Quantum free energy of a crystal with the fluorite structure at T = 1/10

An infinite crystal has lattice vectors (0, 2, 2), (2, 0, 2) and (2, 2, 0), with A of mass 1 at (0, 0, 0) and B of mass 3 at (1, 1, 1), (3, 3, 3). Each pair along a unit vector n has energy ½κ(n·(u − u′))² in its displacements, with κ = 4 at distance √3 and κ = 1 at distance 2. With ħ and Boltzmann's constant 1, bound W, the excess of the quantum over the classical free energy per mode.

Bounds are rounded outwards (lower ones down, upper ones up), and the gaps between them come from the printed numbers.

W is the mean of g = T ln(sinh y/y), y = 5√x, over the eigenvalues x = ω² of D, the matrix of force constants with each row divided by the mass of its site. As a sum of T ln(1 + x/ν²) over Matsubara frequencies ν, g(x) has derivatives of alternating sign. Since (a − b)² ≤ 2a² + 2b² for each spring, x is at most twice the highest ω² of one atom with the rest clamped, so x ≤ 64/3.

Site A has eight springs of 4 to mass 3, so its own block of D has eigenvalues 32/3, 32/3, 32/3 and it adds to tr D² 3×(32/3)² + 8×16/3 = 384.
Each of the two sites B has four springs of 4 to mass 1 and six springs of 1 to mass 3, so its own block of D has eigenvalues 22/9, 22/9, 22/9 and it adds to tr D² 3×(22/9)² + 4×16/3 + 6×1/9 = 1078/27.

For k = 0, 1, …, the moments mₖ = ⟨xᵏ⟩ begin 1, 140/27, 12524/243, 1319672/2187, then about 7300.17, 88979.9. The means of (64/3 − x)xᵏ begin 436/27, 14356/243, 1084936/2187, then about 5572.71, 66757.1. These means, and the rules and series below, use the unrounded moments.

A Gauss, Radau or Lobatto rule replaces the spectrum by a few weighted nodes with the same moments up to order K, fixing none, one or both ends of x's range as nodes. The others are the roots of a polynomial that is orthogonal under the weight which vanishes at those ends. The rule integrates a Hermite interpolant of g, whose remainder has one sign, so rules with a node at 0 give lower bounds and the others upper bounds.
K = 1: Lobatto gives (109/144) g(0) + (35/144) g(64/3), so W ≥ 0.468.
   Gauss gives g(140/27), so W ≤ 0.827.
K = 2: Radau gives 0.4783 g(0) + 0.5217 g(3131/315), so W ≥ 0.642.
   Radau gives 0.9136 g(3589/981) + 0.08638 g(64/3) ≈ 0.6041 + 0.1664, so W ≤ 0.771.
K = 3: Lobatto gives 0.4272 g(0) + 0.54386 g(8.397) + 0.028984 g(64/3) ≈ 0 + 0.6049 + 0.0558, so W ≥ 0.660.
   Gauss, from the roots of 121311x² − 1654242x + 2325292, gives 0.6562 g(1.591) + 0.3438 g(12.05) ≈ 0.248 + 0.475, so W ≤ 0.723.
K = 4: Radau, from the roots of x² − 14.291x + 25.675, gives 0.1212 g(0) + 0.5480 g(2.107) + 0.33081 g(12.184) ≈ 0 + 0.2511 + 0.4598, so W ≥ 0.710.
   Radau, from the roots of x² − 13.4233x + 18.3883, gives 0.64941 g(1.5485) + 0.34885 g(11.875) + 0.001739 g(64/3) ≈ 0.2403 + 0.4776 + 0.0033, so W ≤ 0.722.

Gaps are relative to the last row's midpoint, W ≈ 0.716, and some odd K are skipped.
K | W ≥ | W ≤ | gap/W
5 | 0.7119 | 0.7180 | 0.85%
6 | 0.7135 | 0.7173 | 0.53%
7 | 0.7139 | 0.7164 | 0.35%
8 | 0.71571 | 0.71636 | 0.091%
10 | 0.71588 | 0.71614 | 0.036%
12 | 0.716026 | 0.716101 | 0.010%
These rules and 12 exact moments took 1 s. The Wigner–Kirkwood series begins with about 2.160 − 17.90 + 332.6 − 7544 ≈ −7227, with growing terms. Over a range of T, K = 8 gives:
T | W ≥ | W ≤
2/5 | 0.400035 | 0.400036
1/5 | 0.569685 | 0.569737
1/10 | 0.71571 | 0.71636
1/20 | 0.8219 | 0.8239
1/40 | 0.8918 | 0.8950

Doubling the mass of every B changes the moments to 1, 118/27, 10619/243, 1073455/2187, 439272083/78732, …, and K = 12 then gives 0.601337 ≤ W′ ≤ 0.601357. The reduced isotopic partition-function ratio r per B has ln r = (9/2)(W − W′)/T, so 5.1601 ≤ ln r ≤ 5.1644, where Bigeleisen and Mayer's first-order formula gives 15.3.